Bazley's bounds for a two-electron quantum dot, with truncated Coulomb repulsion

Two electrons in ℝ² have H = ½(p₁² + p₂² + r₁² + r₂²) + V in oscillator units, with V = 3/(1 + r) at distance r. E is the second level with relative angular momentum 0 (a singlet) and an unexcited centre of mass.

Bounds are rounded outwards (lower ones down, upper ones up). Gaps and other percentages come from the printed numbers.

Write the state as f(r) times the free exp(−r²/4). On f, H = 2 + K + V, and means ⟨…⟩ have the weight r exp(−r²/2). Here Krᵏ = k rᵏ − k² rᵏ⁻², so Kr² = −4 + 2r² and Kr⁴ = −16r² + 4r⁴. ⟨Krᵏ⟩ = 0 and ⟨r⟩ = μ = √(π/2) ≈ 1.253314 give ⟨r²⟩ = 2, ⟨r³⟩ = 3μ, ⟨r⁴⟩ = 8, ⟨r⁵⟩ = 15μ, ⟨r⁶⟩ = 48, ⟨r⁷⟩ = 105μ, ⟨r⁸⟩ = 384 and ⟨r⁹⟩ = 945μ.

K has eigenfunctions f₀ = 1, f₁ = 1 − (1/2)r² and f₂ = 1 − r² + (1/8)r⁴, at 0, 2 and 4, and ⟨f₁²⟩ = ⟨1 − r² + (1/4)r⁴⟩ = 1 − 2 + 2 = 1 and ⟨f₂²⟩ = ⟨1 − 2r² + (5/4)r⁴ − (1/4)r⁶ + (1/64)r⁸⟩ = 1 − 4 + 10 − 12 + 6 = 1. If P projects on the first n, Schwarz's inequality gives Bazley's V ≥ P(PV⁻¹P)⁻¹P. K plus this smaller operator is an n × n matrix with all other levels untouched, so its levels are lower bounds. V⁻¹ = (1 + r)/3 needs
⟨f₀|1 + r|f₀⟩ = ⟨1 + r⟩ = 1 + μ
⟨f₀|1 + r|f₁⟩ = ⟨1 + r − (1/2)r² − (1/2)r³⟩ = 1 + μ − 1 − (3/2)μ = −(1/2)μ
⟨f₁|1 + r|f₁⟩ = ⟨1 + r − r² − r³ + (1/4)r⁴ + (1/4)r⁵⟩ = 1 + (7/4)μ
⟨f₀|1 + r|f₂⟩ = ⟨1 + r − r² − r³ + (1/8)r⁴ + (1/8)r⁵⟩ = −(1/8)μ
⟨f₁|1 + r|f₂⟩ = ⟨1 + r − (3/2)r² − (3/2)r³ + (5/8)r⁴ + (5/8)r⁵ − (1/16)r⁶ − (1/16)r⁷⟩ = −(11/16)μ
⟨f₂|1 + r|f₂⟩ = ⟨1 + r − 2r² − 2r³ + (5/4)r⁴ + (5/4)r⁵ − (1/4)r⁶ − (1/4)r⁷ + (1/64)r⁸ + (1/64)r⁹⟩ = 1 + (145/64)μ.
Normalized, V⁻¹ ≈ [[0.7511, −0.2089, −0.05222], [−0.2089, 1.064, −0.2872], [−0.05222, −0.2872, 1.280]], which is inverted before rounding.
For n = 2, inverting and adding K gives [[1.40823, 0.27635], [0.27635, 2.99370]], with second eigenvalue 2.200965 + √(0.792735² + 0.27635²) ≈ 3.040 < 4, so E − 2 ≥ 3.040.
For n = 3, inverting and adding K gives [[1.4279, 0.3150, 0.1290], [0.3150, 3.0695, 0.2529], [0.1290, 0.2529, 4.8434]], with second eigenvalue 3.086 < 6, so E − 2 ≥ 3.085.

Rayleigh–Ritz in the same functions gives upper bounds. Here are the bounds on E − 2, with gaps relative to V's shift of this level, about 1.11.
n | lower | upper | gap
2 | 3.040 | 3.181 | 13%
3 | 3.085 | 3.114 | 2.6%
4 | 3.095 | 3.110 | 1.4%
8 | 3.1041 | 3.1072 | 0.28%
16 | 3.10623 | 3.10698 | 0.068%
32 | 3.10676 | 3.10696 | 0.018%
The last step divides the gap by 0.068/0.018 ≈ 3.8, and 94% of the rest is the lower bound's, measured from the middle of the final enclosure. Inner projections and Rayleigh–Ritz on 12 powers of r, odd ones included (70 ms), give 3.106947434 ≤ E − 2 ≤ 3.106947449. Altogether 5.106947434 ≤ E ≤ 5.106947449.